The spin of seven strongly repelling electrons on a triakis tetrahedron

The eight sites have one orbital each, and the 18 bonds are 1–2–3–4, 1–3, 1–4, 1–5, 1–6, 1–7, 2–4, 2–5, 2–6, 2–8, 3–5, 3–7, 3–8, 4–6, 4–7 and 4–8. The Hamiltonian is H = −t Σ hᵢⱼ + U Σ nᵢ↑nᵢ↓, where hᵢⱼ = Σσ (c†ᵢσ cⱼσ + h.c.) hops along a bond. Here t = 1, so energies are in units of t.

This finite Hubbard model holds seven electrons, and E(S) is its lowest energy with total spin S. Which spin does the ground state have at large U, and from which U on can that be proved?

Each U that suffices for the proof is rounded up, as are bounds marked ≤. Ratios come from the printed numbers.

The one-electron levels are −4.85410, −0.61803 (three times), 1.61803 (three times) and 1.85410. The fully polarized state fills the lowest seven, for an energy of −1.8541 at any U. There is one hole, and the product of the matrix elements −t is negative around the loop through sites 1, 2 and 3, so Nagaoka's sign condition fails. Let T be the hopping, P project on states with no doubly occupied site, and Q = 1 − P. At U = ∞ only PTP is left.

S | multiplets in P | in Q | lowest of T | lowest of PTP
1/2 | 112 | 2240 | −12.7984 | −3.0330
3/2 | 112 | 1232 | −10.5623 | −2.8882
5/2 | 48 | 168 | −8.3262 | −2.5764
7/2 | 8 | 0 | −1.8541 | −1.8541

The doublet wins at U = ∞, and since that state feels no repulsion, its energy E* ≈ −3.0330 is an upper bound at every U. For another spin, let γ be the height of PTP above E*, and κ the depth of T below E*, so that Q(H − E*)Q ≥ U − κ. With B = QTP, the Schur complement shows that this spin lies above E* once U > κ + ‖B(PTP − E*)⁻¹B†‖, and more crudely once U > κ + ‖B‖²/γ. For S = 3/2 the crude value is about 7.5293 + 28.12/0.1448. Keeping all of QHQ gives the exact U at which the spin passes E*. Each value is rounded up and verified (1.8 s in all), and covers every larger U. S = 7/2 has no states in Q, and stays above E*.

S | κ | γ | ‖B‖² | U that suffices: crude | with the resolvent | with all of QHQ
3/2 | 7.5293 | 0.1448 | 28.12 | 202 | 188 | 180
5/2 | 5.2932 | 0.4566 | 20.05 | 49.3 | 48.2 | 42

So the ground state is a doublet for every U ≥ 180. The crude test asks for 1.12 times that, and the resolvent for 1.04 times. The doublet's own energy is lower at finite U, and an upper bound found at one U holds for all smaller U. Using it in place of E* extends the proof a step at a time.

from U | E(1/2) ≤ | first other spin to reach it | proved down to U
180 | −3.1910 | 3/2 | 85.5
85.5 | −3.3658 | 3/2 | 53.9
53.9 | −3.5605 | 3/2 | 38.1
38.1 | −3.7777 | 3/2 | 28.5
28.5 | −4.0244 | 3/2 | 22
22 | −4.3078 | 3/2 | 17.4
17.4 | −4.6265 | 3/2 | 13.9
13.9 | −4.9948 | 3/2 | 11.1

Together these prove S = 1/2 for all U ≥ 11.1, where we stop. Uncertified values of E(S) − E*, for the spins that depend on U, are:

U | S = 1/2 | S = 3/2 | S = 5/2
5 | −4.519 | −3.680 | −2.446
10 | −2.627 | −2.157 | −1.294
20 | −1.397 | −1.098 | −0.478
50 | −0.569 | −0.369 | 0.073
100 | −0.285 | −0.114 | 0.263
200 | −0.142 | 0.015 | 0.360
500 | −0.057 | 0.093 | 0.418

Other electron numbers N < 8 go the same way.

N | E* | other S | κ | γ | ‖B‖² | U with the resolvent | with all of QHQ
2 | −8.0814 (S = 0) | 1 | −2.6093 | 2.6093 | 0.00 | 0 | 0
3 | −8.0161 (S = 1/2) | 3/2 | −1.9259 | 1.9259 | 0.00 | 0 | 0
4 | −7.9708 (S = 0) | 1 | 2.9735 | 0.0967 | 23.80 | 205 | 197
4 | the same | 2 | −1.2626 | 1.2626 | 0.00 | 0 | 0
5 | −7.4885 (S = 3/2) | 1/2 | 4.0738 | 0.3394 | 29.25 | 78.6 | 70.5
5 | the same | 5/2 | −2.3983 | 2.3983 | 0.00 | 0 | 0
6 | −5.6201 (S = 0) | 1 | 6.5602 | 0.1073 | 29.80 | 271 | 262
6 | the same | 2 | 4.3242 | 0.4717 | 23.65 | 53.2 | 46.1
6 | the same | 3 | −2.1480 | 2.1480 | 0.00 | 0 | 0